Building the Kantorovich potential of three electrons on 10 sites of a square lattice

A finite lattice model has three electrons, at most one per site. The sites are A (0,0), B (1,0), C (2,0), D (0,1), E (1,1), F (2,1), G (0,2), H (1,2), J (2,2), K (0,3):

  A B C
  D E F
  G H J
  K

The Coulomb pair energy 120/r is rounded to w = 120, 85, 60, 54, 42, 40, 38, 33 at squared distances r² = 1, 2, 4, 5, 8, 9, 10, 13. The mean occupations are ρ = A 0.15, B 0.1, C 0.1, D 0.25, E 0.2, F 0.15, G 0.45, H 0.4, J 0.3, K 0.9. A plan is a mixture of configurations (lists of occupied sites) with these means, and V is the least mean repulsion of any plan. No quantum state with these occupations has less.

The pair energies are
    B   C   D   E   F   G   H   J   K
A 120  60 120  85  54  60  54  42  40
B     120  85 120  85  54  60  54  38
C          54  85 120  42  54  60  33
D             120  60 120  85  54  60
E                 120  85 120  85  54
F                      54  85 120  42
G                         120  60 120
H                             120  85
J                                  54

Given any potential u on the sites, call a configuration's repulsion minus its sum of u its net energy. If c is the lowest of the 120 net energies, averaging gives V ≥ c + Σ u_i ρ_i. Start from the Hartree potential Σ_{j≠i} w_ij ρ_j, rounded: u = A 170, B 187, C 158, D 223, E 242, F 200, G 248, H 244, J 190, K 149. The lowest is BGJ, with c = 168 − 187 − 248 − 190 = −457, so V ≥ −457 + 594.45 = 137.45.

If every lowest configuration has at most k electrons in a set S, but ρ(S) > k, raising u on S by δ gains δ(ρ(S) − k), until a fuller configuration ties. Each step scans many sets for an S with a large gain. It lists the configurations that are lowest, then one that ties with them soonest and its present net energy.
1. S = K has ρ = 0.9 but gets none from BGJ. DFK has 1 there, at 162 − 223 − 200 − 149 = −410, so δ = 47. Now u = (170, 187, 158, 223, 242, 200, 248, 244, 190, 196), c = −457, V ≥ 179.75.
2. S = GK has ρ = 1.35 but gets 1 from BGJ, DFK. FGK has 2 there, at 216 − 200 − 248 − 196 = −428, so δ = 29. Now u = (170, 187, 158, 223, 242, 200, 277, 244, 190, 225), c = −486, V ≥ 189.9.
3. S = ACHJK has ρ = 1.85 but gets 1 from BGJ, DFK, FGK. AGJ has 2 there, at 162 − 170 − 277 − 190 = −475, so δ = 11. Now u = (181, 187, 169, 223, 242, 200, 277, 255, 201, 236), c = −497, V ≥ 199.25.
4. S = CDGHJK has ρ = 2.4 but gets 2 from AGJ, BGJ, DFK, FGK. DJK has 3 there, at 168 − 223 − 201 − 236 = −492, so δ = 5. Now u = (181, 187, 174, 228, 242, 200, 282, 260, 206, 241), c = −507, V ≥ 201.25.
5. S = ACHK has ρ = 1.55 but gets at most 1 from AGJ, BGJ, DFK, DJK, FGK. AHK has 3 there, at 179 − 181 − 260 − 241 = −503, so δ = 4/2 = 2. Now u = (183, 187, 176, 228, 242, 200, 282, 262, 206, 243), c = −509, V ≥ 202.35.
6. S = GHJK has ρ = 2.05 but gets at most 2 from AGJ, AHK, BHK, CHK, DFK, DJK, FGK. GJK has 3 there, at 234 − 282 − 206 − 243 = −497, so δ = 12. Now u = (183, 187, 176, 228, 242, 200, 294, 274, 218, 255), c = −533, V ≥ 202.95.
7. S = DGH has ρ = 1.1 but gets 1 from AGJ, AHK, BHK, CHK, DJK, FGK, GJK. CGH has 2 there, at 216 − 176 − 294 − 274 = −528, so δ = 5. Now u = (183, 187, 176, 233, 242, 200, 299, 279, 218, 255), c = −538, V ≥ 203.45.
8. S = EFHJ has ρ = 1.05 but gets 1 from AGJ, AHK, BHK, CGH, CHK, DJK, FGK, GJK. EGJ has 2 there, at 230 − 242 − 299 − 218 = −529, so δ = 9. Now u = (183, 187, 176, 233, 251, 209, 299, 288, 227, 255), c = −547, V ≥ 203.9.
9. S = DEGHK has ρ = 2.2 but gets at most 2 from AGJ, AHK, BHK, CGH, CHK, DJK, EGJ, FGK, GJK. DHK has 3 there, at 230 − 233 − 288 − 255 = −546, so δ = 1. Now u = (183, 187, 176, 234, 252, 209, 300, 289, 227, 256), c = −549, V ≥ 204.1.

The lowest configurations can now be mixed into ρ, and such a plan attains the bound:
probability | configuration | repulsion | sum of u
0.2 | DJK | 54 + 60 + 54 = 168 | 717
0.15 | AHK | 54 + 40 + 85 = 179 | 728
0.15 | EGK | 85 + 54 + 120 = 259 | 808
0.15 | FGK | 54 + 42 + 120 = 216 | 765
0.1 | BHK | 60 + 38 + 85 = 183 | 732
0.05 | CGH | 42 + 54 + 120 = 216 | 765
0.05 | CHK | 54 + 33 + 85 = 172 | 721
0.05 | DHK | 85 + 60 + 85 = 230 | 779
0.05 | EGJ | 85 + 85 + 60 = 230 | 779
0.05 | GJK | 60 + 120 + 54 = 234 | 783
Hence V = 0.2·168 + 0.15·179 + 0.15·259 + 0.15·216 + 0.1·183 + 0.05·216 + 0.05·172 + 0.05·230 + 0.05·230 + 0.05·234 = 204.1, which is 93.15 below the mean field, Σ_{i<j} w_ij ρ_i ρ_j = 297.25. Relative to that 93.15, the gap was 72% initially, 15% after step 2, 1.9% after step 5, 0.70% after step 7 and 0.21% after step 8.